Rydberg blockade on a 26-site patch of the square lattice, at detuning Δ = 0

26 atoms sit on a square grid of spacing 1 (dots are empty):
  .  .  1  2  .
  .  3  4  5  6
  7  8  9 10 11
  . 12 13 14 15
 16 17 18 19 20
  . 21 22 23 24
  .  . 25 26  .
A radius of 2.1 blockades 104 pairs. No such pair may be doubly excited. In units of half the Rabi frequency, H = −Σ σˣᵢ − Δk on the allowed configurations, where k counts excited atoms and Δ = 0. Bound the lowest energy E₀.

Bounds, including those on Hψ/ψ, ⟨k⟩ and the cliques' levels, are rounded outwards (lower ones down, upper ones up). Widths come from the printed bounds.

Keeping the blockade only inside the cliques {1,2,4,5}, {3,7,8,9}, {6,11}, {10,13,14,15,19}, {12,16,17,18,21}, {20,24}, {22,23,25,26} enlarges the space, which can only lower the energy. Each clique is then a superatom whose drive grows as √size, with lowest level −√5 > −2.237, −√4 = −2 and −√2 > −1.415, so E₀ ≥ −2×2.237 − 3×2 − 2×1.415 = −13.304.

Off-diagonal elements are ≤ 0, so E₀ ≥ min Hψ/ψ for any ψ > 0 (Barta). The N(k) configurations with k excitations leave at most F(k) atoms free to be excited. Take ψ = 0.52ᵏ. Then Hψ/ψ (last column) is lowest for an excited set that leaves the most free:
k | N | such a set | its free atoms | F | −k/0.52 − 0.52F ≥
0 | 1 | {} | {1…26} | 26 | −13.52
1 | 26 | {1} | {6,7,8,10…26} | 20 | −12.33
2 | 221 | {1,6} | {7,8,12,13,14,16…26} | 16 | −12.17
3 | 758 | {1,6,7} | {13,14,17…26} | 12 | −12.01
4 | 1057 | {1,6,8,16} | {14,19,20,22…26} | 8 | −11.86
5 | 542 | {1,6,8,14,16} | {22,24,25,26} | 4 | −11.7
6 | 88 | {1,6,7,13,20,21} | {26} | 1 | −12.06
7 | 4 | {1,6,7,13,20,21,26} | {} | 0 | −13.47
So this ψ gives E₀ ≥ −13.52. From above, ψ = 0.4ᵏ weights the rows by N×0.16ᵏ, mostly k = 0 (6.8%), k = 1 (28.4%), k = 2 (38.6%), k = 3 (21.2%) and k = 4 (4.7%). The unrounded weights give ⟨k⟩ ≥ 1.898, so E₀ ≤ −(2/0.4)⟨k⟩ ≤ −9.49.

Now let ψ be any function of k. Barta gives E₀ ≥ −12.03 if every ratio r(k) = ψ(k+1)/ψ(k) has F(k)r(k) ≤ 12.03 − k/r(k−1). Rounding each down:
  r(0) = 12.03/26 → 0.4626
  r(1) = (12.03 − 1/0.4626)/20 → 0.4934
  r(2) = (12.03 − 2/0.4934)/16 → 0.4985
  r(3) = (12.03 − 3/0.4985)/12 → 0.5009
  r(4) = (12.03 − 4/0.5009)/8 → 0.5055
  r(5) = (12.03 − 5/0.5055)/4 → 0.5347
  r(6) = (12.03 − 6/0.5347)/1 → 0.8087
and finally 12.03 − 7/0.8087 ≈ 3.4 ≥ 0. This is a tridiagonal eigenproblem with squared off-diagonals (k+1)F(k) = 26, 40, 48, 48, 40, 24, 7. Rayleigh's upper bound replaces F(k) by its mean (k+1)N(k+1)/N(k), giving 26, 2²×221/26 ≈ 34.0, 3²×758/221 ≈ 30.9, 4²×1057/758 ≈ 22.3, 5²×542/1057 ≈ 12.8, 6²×88/542 ≈ 5.85, 7²×4/88 ≈ 2.23.

Or each excited atom brings its own factor:
atoms | neighbours | factor | true occupation ≈
1, 25 | 1: {2,3,4,5,9} | 0.69 | 0.17
2, 26 | 2: {1,4,5,6,10} | 0.56 | 0.13
7, 16 | 7: {3,8,9,12,16} | 0.57 | 0.15
6, 24 | 6: {2,4,5,10,11,15} | 0.61 | 0.13
3, 21 | 3: {1,4,5,7,8,9,12} | 0.46 | 0.09
11, 20 | 11: {5,6,9,10,14,15,20} | 0.54 | 0.11
8, 17 | 8: {3,4,7,9,10,12,13,17} | 0.46 | 0.09
15 | 15: {6,10,11,13,14,19,20,24} | 0.46 | 0.05
4, 22 | 4: {1,2,3,5,6,8,9,10,13} | 0.32 | 0.04
5, 23 | 5: {1,2,3,4,6,9,10,11,14} | 0.33 | 0.03
12 | 12: {3,7,8,9,13,14,16,17,18,21} | 0.38 | 0.03
10, 19 | 10: {2,4,5,6,8,9,11,13,14,15,19} | 0.31 | 0.03
13 | 13: {4,8,9,10,12,14,15,17,18,19,22} | 0.62 | 0.08
14 | 14: {5,9…13,15,18,19,20,23} | 0.46 | 0.07
9, 18 | 9: {1,3,4,5,7,8,10…14,18} | 0.32 | 0.02
Of the 2697 configurations, none is worse than the first of these three:
  {1,6,8,14,16,22} excited, none free: −1/0.69 − 1/0.61 − 2/0.46 − 1/0.57 − 1/0.32 ≥ −12.316
  {2,9,15,17,23} excited, none free: −1/0.56 − 1/0.32 − 2/0.46 − 1/0.33 ≥ −12.289
  {1,10,12,20,22} excited, none free: −1/0.69 − 1/0.31 − 1/0.38 − 1/0.54 − 1/0.32 ≥ −12.284
So E₀ ≥ −12.316, against −13.52 with one factor.

Barta's and Rayleigh's bounds, each optimized separately, with parameters counted after symmetry and widths relative to the 9.8075 that driving provably gains:
  ψ(k), from the two tridiagonal eigenvalues (7 parameters): [−12.0254, −9.5393], 25%
  a factor per excited atom (15 parameters): [−12.2687, −9.7513], 26%
  × a function of k (21 parameters, 0.1 s): [−10.9205, −9.7695], 12%
  × a factor per free atom (36 parameters, 0.3 s): [−10.0613, −9.8044], 2.6%
  × pair factors at distance 2 in the blockade graph (101 parameters, 5 s): [−9.9083, −9.8060], 1.0%
  eigenvector (all 2697 configurations): [−9.8076, −9.8075]

Elsewhere ψ(k) gives [−5.13, −4.70] at Δ = −4, [−19.63, −15.66] at Δ = 2 and [−140.36, −140.11] at Δ = 20. For large Δ the ends approach −7Δ − 7/Δ and −7Δ − 2.23/Δ.